The order of the low levels of LiHeH⁴⁺ (isosceles triangle with apex angle 45°, R = 1.25 bohr)

Two electrons move in the continuum around fixed nuclei: He and H are each a distance R from Li, at an angle of 45°, where R = 1.25. In atomic units Ĥ = h₁ + h₂ + 1/r₁₂, with h = −∇²/2 − 2/r_He − 3/r_Li − 1/r_H. Energies omit the nuclear repulsion, 2/0.9567 + 3/1.25 + 6/1.25 ≈ 9.291. The point group is Cs, with He at (0.70, 0, 0), Li at (−0.52, −0.26, 0) and H at (0.16, 0.79, 0). Levels are numbered 1¹A′, 2¹A′, … in each sector. How much of their order can be proved?

Bounds are rounded outwards (lower ones down, upper ones up). Gaps come from the printed numbers.

The states of h below −1.5 are counted by the eigenvalues above 1 of its Birman–Schwinger kernel. Expanding that in 1518 Sturmians, with a bound on the rest, shows that eigenvalue number 14 is at most 0.948, so there are only 13: 9×a′ + 4×a″. Gaussian orbitals |i⟩ approximate those, and 6×a′ + 3×a″ more allow for correlation. Bounds on their residuals prove h ≥ Σ eᵢ|i⟩⟨i| − 1.5(1 − P), where P projects on all 22. These are the main ones used below, with their radius about the centre of charge, their mean inverse distance from each kind of centre (which shows where they sit) and their e:

orbital | √⟨r²⟩ | ⟨1/r_He⟩ | ⟨1/r_Li⟩ | ⟨1/r_H⟩ | e
1a′ | 0.753 | 0.98 | 2.77 | 0.90 | −7.048
2a′ | 0.954 | 2.01 | 1.22 | 1.14 | −5.082
3a′ | 1.22 | 0.97 | 0.88 | 1.29 | −3.502
1a″ | 1.32 | 0.81 | 0.91 | 0.77 | −3.145
4a′ | 1.9 | 0.60 | 0.84 | 0.57 | −2.594
5a′ | 1.6 | 0.90 | 0.85 | 0.71 | −2.308

Without repulsion a configuration has its bare energy, the sum of its e. A state with an electron outside P is only known to lie above −7.048 − 1.5 = −8.548, a ceiling on every bound from these orbitals. Bazley's projection restores part of the repulsion: by Cauchy–Schwarz, 1/r₁₂ is at least the operator that is (Q r₁₂ Q)⁻¹ on a set Q of configurations and 0 elsewhere, so that replacement lowers every level. Here Q holds all 484 products, and the true Ĥ in the same space gives upper bounds (9.4 s). Each gap is relative to the level's distance below the one-electron ion at −7.046.

level | leading configuration (uncertified) | its bare energy | lower | upper | gap
1¹A′ | (1a′)² 93% | −7.048 − 7.048 = −14.096 | −12.658 | −12.550 | 2.0%
1³A′ | 1a′ 2a′ over 99% | −7.048 − 5.082 = −12.130 | −11.341 | −11.324 | 0.40%
2¹A′ | 1a′ 2a′ 92% | −7.048 − 5.082 = −12.130 | −10.979 | −10.866 | 3.0%
2³A′ | 1a′ 3a′ 98% | −7.048 − 3.502 = −10.550 | −9.792 | −9.773 | 0.70%
3¹A′ | 1a′ 3a′ 96% | −7.048 − 3.502 = −10.550 | −9.695 | −9.655 | 1.5%
1³A″ | 1a′ 1a″ 98% | −7.048 − 3.145 = −10.193 | −9.440 | −9.422 | 0.76%
1¹A″ | 1a′ 1a″ 95% | −7.048 − 3.145 = −10.193 | −9.350 | −9.312 | 1.7%
4¹A′ | (2a′)² 77% | −5.082 − 5.082 = −10.164 | −9.063 | −8.986 | 4.0%
3³A′ | 1a′ 4a′ 97% | −7.048 − 2.594 = −9.642 | −9.024 | −8.997 | 1.4%
5¹A′ | 1a′ 4a′ 78% | −7.048 − 2.594 = −9.642 | −8.959 | −8.890 | 3.7%
4³A′ | 1a′ 5a′ 69% | −7.048 − 2.308 = −9.356 | −8.728 | −8.681 | 2.9%

The same calculation puts every other level at −8.660 or above, so exactly 6·1 + 5·3 = 21 states lie lower, counting each level's spin and spatial degeneracy. The proved order is 1¹A′ < 1³A′ < 2¹A′ < 2³A′ < 3¹A′ < 1³A″ < 1¹A″ < {4¹A′, 3³A′} < 5¹A′ < 4³A′, with overlapping enclosures in braces.

Separate Temple–Lehmann bounds with correlated Gaussians narrow 1¹A′ to [−12.558477, −12.558375], 1³A′ to [−11.325395, −11.325273], 2¹A′ to [−10.87864, −10.87777] and 1³A″ to [−9.426029, −9.425246].

Where one configuration makes up at least half of both a triplet and a singlet of the same symmetry, the best of these enclosures test Hund's rule. The means are those of the pure configuration in each spin:

configuration | levels | ⟨r₁₂⟩ | ⟨1/r₁₂⟩ | singlet − triplet | lower level
1a′ 2a′ | 1³A′, 2¹A′ | 1.38, 1.10 | 0.818, 1.28 | [0.446633, 0.447625] | triplet
1a′ 3a′ | 2³A′, 3¹A′ | 1.44, 1.31 | 0.801, 0.969 | [0.078, 0.137] | triplet
1a′ 1a″ | 1³A″, 1¹A″ | 1.46, 1.33 | 0.804, 0.969 | [0.075246, 0.114029] | triplet
1a′ 4a′ | 3³A′, 5¹A′ | 1.76, 1.71 | 0.671, 0.808 | [0.038, 0.134] | triplet